Consistent marginals for the spin-½ XXZ J₁–J₃ chain

Each site n ∈ ℤ has a spin Sₙ of length ½ (ħ = 1), and

H = Σₙ [SˣₙSˣₙ₊₁ + SʸₙSʸₙ₊₁ + 0.5 (SᶻₙSᶻₙ₊₁ + SᶻₙSᶻₙ₊₃) + SˣₙSˣₙ₊₃ + SʸₙSʸₙ₊₃].

Bound the ground-state energy per site, e, by requiring a cluster's density matrix to look translation invariant.

Gaps and percentages come from the printed, rounded numbers, unless stated otherwise.

On S₁…S₇, sharing each term equally among its copies gives

K = (1/6) (Sˣ₁Sˣ₂ + Sʸ₁Sʸ₂ + Sˣ₂Sˣ₃ + Sʸ₂Sʸ₃ + Sˣ₃Sˣ₄ + Sʸ₃Sʸ₄ + Sˣ₄Sˣ₅ + Sʸ₄Sʸ₅ + Sˣ₅Sˣ₆ + Sʸ₅Sʸ₆ + Sˣ₆Sˣ₇ + Sʸ₆Sʸ₇) + (1/12) (Sᶻ₁Sᶻ₂ + Sᶻ₂Sᶻ₃ + Sᶻ₃Sᶻ₄ + Sᶻ₄Sᶻ₅ + Sᶻ₅Sᶻ₆ + Sᶻ₆Sᶻ₇) + (1/4) (Sˣ₁Sˣ₄ + Sʸ₁Sʸ₄ + Sˣ₂Sˣ₅ + Sʸ₂Sʸ₅ + Sˣ₃Sˣ₆ + Sʸ₃Sʸ₆ + Sˣ₄Sˣ₇ + Sʸ₄Sʸ₇) + (1/8) (Sᶻ₁Sᶻ₄ + Sᶻ₂Sᶻ₅ + Sᶻ₃Sᶻ₆ + Sᶻ₄Sᶻ₇),

whose translates add up to H. The sectors of K begin at −0.68322 for total Sᶻ = ±½ (35 states), −0.514 for ±3/2 (21), −0.201 for ±5/2 (7) and 0.25 for ±7/2 (1). So e ≥ −0.6833 (bounds are verified and rounded outwards). Averaged over translations, the true state has the same reduced density matrix (marginal) on S₁…S₆ and S₂…S₇, and minimizing ⟨K⟩ under that condition raises the bound to −0.65071. To see what matters, each row below requires one more operator to have the same mean on all its copies in the cluster. Each was picked for its gain and simplicity, from up to 13 tried at that step.

operator | copies' means in the previous optimal density matrix | e ≥ | part of the full gain so far | lost if only this row is dropped (from unrounded values)
SˣₙSˣₙ₊₁ + SʸₙSʸₙ₊₁ | −0.278, −0.258, −0.235, −0.235, −0.258, −0.278 | −0.6777 | 17% | 77%
SˣₙSˣₙ₊₃ + SʸₙSʸₙ₊₃ | −0.300, −0.367, −0.367, −0.300 | −0.6611 | 68% | 74%
SˣₙSˣₙ₊₄ + SʸₙSʸₙ₊₄ | 0.247, 0.186, 0.247 | −0.6578 | 78% | 14%
SˣₙSˣₙ₊₂ + SʸₙSʸₙ₊₂ | 0.262, 0.217, 0.250, 0.217, 0.262 | −0.6534 | 92% | 13%

The multipliers of these conditions add terms that cancel between translates. Rounded, they give the certificate

K′ = −0.02 (Sˣ₁Sˣ₂ + Sʸ₁Sʸ₂) + 0.52 (Sˣ₃Sˣ₄ + Sʸ₃Sʸ₄) + 0.52 (Sˣ₄Sˣ₅ + Sʸ₄Sʸ₅) − 0.02 (Sˣ₆Sˣ₇ + Sʸ₆Sʸ₇) + 0.08 Sᶻ₁Sᶻ₂ + 0.08 Sᶻ₂Sᶻ₃ + 0.09 Sᶻ₃Sᶻ₄ + 0.09 Sᶻ₄Sᶻ₅ + 0.08 Sᶻ₅Sᶻ₆ + 0.08 Sᶻ₆Sᶻ₇ + 0.52 (Sˣ₁Sˣ₄ + Sʸ₁Sʸ₄) − 0.02 (Sˣ₂Sˣ₅ + Sʸ₂Sʸ₅) − 0.02 (Sˣ₃Sˣ₆ + Sʸ₃Sʸ₆) + 0.52 (Sˣ₄Sˣ₇ + Sʸ₄Sʸ₇) + 0.12 Sᶻ₁Sᶻ₄ + 0.13 Sᶻ₂Sᶻ₅ + 0.13 Sᶻ₃Sᶻ₆ + 0.12 Sᶻ₄Sᶻ₇ + 0.04 (Sˣ₁Sˣ₅ + Sʸ₁Sʸ₅) − 0.08 (Sˣ₂Sˣ₆ + Sʸ₂Sʸ₆) + 0.04 (Sˣ₃Sˣ₇ + Sʸ₃Sʸ₇) + 0.06 (Sˣ₁Sˣ₃ + Sʸ₁Sʸ₃) − 0.06 (Sˣ₂Sˣ₄ + Sʸ₂Sʸ₄) − 0.06 (Sˣ₄Sˣ₆ + Sʸ₄Sʸ₆) + 0.06 (Sˣ₅Sˣ₇ + Sʸ₅Sʸ₇).

The sectors of K′ begin at −0.65362 for total Sᶻ = ±½, −0.578 for ±3/2, −0.418 for ±5/2 and 0.25 for ±7/2. So e ≥ −0.6537. The last row's −0.6534 uses the multipliers before rounding, and the full −0.65071 uses all the conditions, in separate certificates.

Matrix-product states of bond dimension χ give e ≤ −0.564 (χ = 2), −0.593 (χ = 4), −0.606 (χ = 8) and −0.608 (χ = 16 to 32). The best product state found has −0.500, so the correlation energy is about 0.108. The table's three lower bounds impose no condition, equal means for the terms of H, and equal marginals. The gap from the third to −0.608 is given relative to the correlation energy.

cluster | states | no condition | terms of H | marginals | gap | time
S₁…S₄ | 16 | −0.905 | −0.844 | −0.844 | 219% | 0.4 s
S₁…S₅ | 32 | −0.751 | −0.751 | −0.75001 | 131% | 0.05 s
S₁…S₆ | 64 | −0.757 | −0.75 | −0.75 | 131% | 0.07 s
S₁…S₇ | 128 | −0.6833 | −0.6577 | −0.65071 | 40% | 0.2 s
S₁…S₈ | 256 | −0.686 | −0.651 | −0.65071 | 40% | 1 s

Hence −0.65071 ≤ e ≤ −0.608. The lower bound comes from the marginals on S₁…S₈, by a separate certificate that is not printed. On S₁…S₈, operators outside H close 0.7% of the gap left at −0.651.

uncertified mean | optimum on 7 spins | on 8 | trial state
SˣₙSˣₙ₊₁ + SʸₙSʸₙ₊₁ | −0.286 | −0.286 | −0.281
SᶻₙSᶻₙ₊₁ | −0.078 | −0.078 | −0.066
SˣₙSˣₙ₊₃ + SʸₙSʸₙ₊₃ | −0.286 | −0.286 | −0.265
SᶻₙSᶻₙ₊₃ | −0.078 | −0.078 | −0.060
SˣₙSˣₙ₊₄ + SʸₙSʸₙ₊₄ | 0.230 | 0.230 | 0.206
SˣₙSˣₙ₊₂ + SʸₙSʸₙ₊₂ | 0.230 | 0.230 | 0.223

The optimum has entropy 1.00 bits on S₁…S₇ but 1.50 on S₁…S₆, a drop that no translation-invariant state can have. On S₁…S₈ the drop is 1.0 bits.

With coefficient g on O = SᶻₙSᶻₙ₊₁ + SᶻₙSᶻₙ₊₃, equal marginals within S₁…S₇ and freshly optimized trial states with χ ≤ 16 give:

g | e ≥ | e ≤ | product state | gap | ⟨O⟩ at the optimum | in the trial state
0.25 | −0.616 | −0.579 | −0.500 | 47% | −0.127 | −0.104
0.5 | −0.65071 | −0.608 | −0.500 | 40% | −0.156 | −0.126
0.75 | −0.695 | −0.643 | −0.500 | 36% | −0.196 | −0.157
1 | −0.751 | −0.689 | −0.500 | 33% | −0.250 | −0.241
1.5 | −0.905 | −0.866 | −0.750 | 34% | −0.362 | −0.414